15 strictly correlated electrons in a power-law cloud with a power-law core

In continuous three-dimensional space, 15 electrons have a density ρ that is the sum of a part ∝ (1 + r²/4)⁻⁴, holding 2, and a part ∝ (1 + r²/36)⁻⁵, holding 13. Pairs at distance d repel with w = 1/d. V is the least mean repulsion of any plan, a joint distribution of the 15 positions with density ρ.

Bounds on V are rounded outwards (lower ones down, upper ones up), and percentages come from the printed numbers unless stated otherwise. Each ⟨1/r⟩_k is rounded up.

A simple plan puts electron k in the k-th concentric shell of unit charge, in a random direction. By Newton's theorem it sees the inner ones as central charges, so V ≤ Σ(k − 1)⟨1/r⟩_k ≤ 1·0.766 + 2·0.589 + 3·0.489 + 4·0.421 + 5·0.371 + 6·0.332 + 7·0.299 + 8·0.271 + 9·0.246 + 10·0.222 + 11·0.200 + 12·0.177 + 13·0.151 + 14·0.111 ≤ 25.5.

Upper bounds. The mean number N(r) within r is 1, 2, … at r = 1.10, 1.52, 1.88, 2.22, 2.54, 2.86, 3.19, 3.52, 3.88, 4.28, 4.75, 5.32, 6.09, 7.39. Cut ρ into 1500 thin shells of equal weight, deal them into 100 equally likely configurations, optimize each one's angles and rotate it at random. Placing electrons at N(r) = t, 1 + t, 2 + t, … for 0 < t < 1 gives V ≤ 22.3203, the zigzag t, 2 − t, 2 + t, 4 − t, 4 + t, … gives 22.2780, and annealing the deal gives 22.2691 (7 s).

Lower bounds. Suppose w ≥ g = u(r) + u(r′) + Σ_{l≤L} K_l(r, r′) P_l(cos θ) at all radii and mutual angles θ, where each kernel K_l is positive semidefinite. Summed over all pairs and self-pairs, its term is a sum of squared multipole moments, which average at least those of ρ (zero for l > 0). So V ≥ 14∫ρu + ½∬ρρK₀ − ½Σ∫ρK_l(r, r). A semidefinite program finds g in 20 radial splines, and interval arithmetic checks it everywhere, lowering it slightly where needed. Gaps to the best plan are relative to its repulsion:
L | unknowns | V ≥ | gap | time | g at r = r′ = 3.4
0 | 210 | 16.6386 | 25% | 4 s | 0.147
1 | 420 | 21.2068 | 4.8% | 8 s | 0.207 + 0.087 cos θ
2 | 630 | 21.9893 | 1.3% | 11 s | 0.226 + 0.116 cos θ + 0.037 P₂
3 | 840 | 22.2338 | 0.16% | 13 s | 0.238 + 0.139 cos θ + 0.063 P₂ + 0.021 P₃
4 | 1050 | 22.2473 | 0.098% | 23 s | 0.241 + 0.146 cos θ + 0.073 P₂ + 0.028 P₃ + 0.006 P₄
6 | 1470 | 22.2480 | 0.095% | 33 s | 0.241 + 0.146 cos θ + 0.073 P₂ + 0.027 P₃ + 0.006 P₄
Terms of g under 0.0005 in size are left out.

So 22.2480 ≤ V ≤ 22.2691. What follows is uncertified. In the best plan, multipole fluctuations account for 3% of the unrounded gap (l = 1), 3% (l = 2), 3% (l = 3) and 5% (l = 4). The rest is any other l, w − g on the plan's pairs, and discretization.

The bound's derivative approximates the Kantorovich potential v = δV/δρ; a trap −v would balance the repulsion. The last three columns are averages over the best plan, for an electron at r and for the count within r:
r | N(r) | ρ | v − v(11) | r² × outward force | distance to nearest neighbour | count's variance
0.58 | 0.20 | 0.22 | 3.54 | 0.11 | 2.0 | 0.2
0.89 | 0.61 | 0.17 | 3.41 | 0.38 | 2.0 | 0.2
1.6 | 2.21 | 0.083 | 3.01 | 1.59 | 2.1 | 0.6
2.1 | 3.64 | 0.054 | 2.70 | 2.78 | 2.3 | 0.3
2.6 | 5.18 | 0.037 | 2.39 | 4.08 | 2.5 | 0.7
3.1 | 6.74 | 0.025 | 2.10 | 5.38 | 2.7 | 1.3
3.6 | 8.22 | 0.017 | 1.83 | 6.57 | 3.0 | 0.9
4.2 | 9.80 | 0.011 | 1.55 | 7.81 | 3.4 | 0.5
4.9 | 11.29 | 0.0061 | 1.26 | 9.02 | 3.8 | 0.7
6 | 12.90 | 0.0025 | 0.895 | 10.47 | 4.5 | 0.4
8.4 | 14.42 | 0.00035 | 0.355 | 12.22 | 6.4 | 0.2
11 | 14.84 | 5.0×10⁻⁵ | 0 | 13.08 | 8.6 | 0.1

How closely the rounded series for g follow w at r = r′ = 3.4:
θ | w | L = 1 | L = 2 | L = 4 | L = 6
15° | 1.127 | 0.291 | 0.371 | 0.474 | 0.474
30° | 0.568 | 0.282 | 0.350 | 0.422 | 0.422
45° | 0.384 | 0.269 | 0.317 | 0.355 | 0.355
60° | 0.294 | 0.251 | 0.279 | 0.291 | 0.291
75° | 0.242 | 0.230 | 0.241 | 0.241 | 0.241
90° | 0.208 | 0.207 | 0.208 | 0.207 | 0.207
105° | 0.185 | 0.184 | 0.181 | 0.185 | 0.184
120° | 0.170 | 0.164 | 0.163 | 0.169 | 0.169
150° | 0.152 | 0.132 | 0.149 | 0.151 | 0.152
180° | 0.147 | 0.120 | 0.147 | 0.146 | 0.147

Each program's dual is a relaxed pair distribution. In any plan 15 + 2⟨Σ_{i<j} P_l(cos θ)⟩ is a mean square, but these distributions need to keep it nonnegative only for l ≤ L:
l | L = 1 | L = 2 | L = 4 | L = 6 | plan
1 | 0.1 | 0.1 | 0.3 | 0.3 | 0.2
2 | −83 | 1.2 | 0.5 | 0.5 | 0.5
3 | 34 | −73 | 4 | 4 | 4
4 | 83 | 87 | 6 | 5 | 6
5 | −8 | 1.5 | 24 | 23 | 29
6 | −33 | 59 | 38 | 39 | 20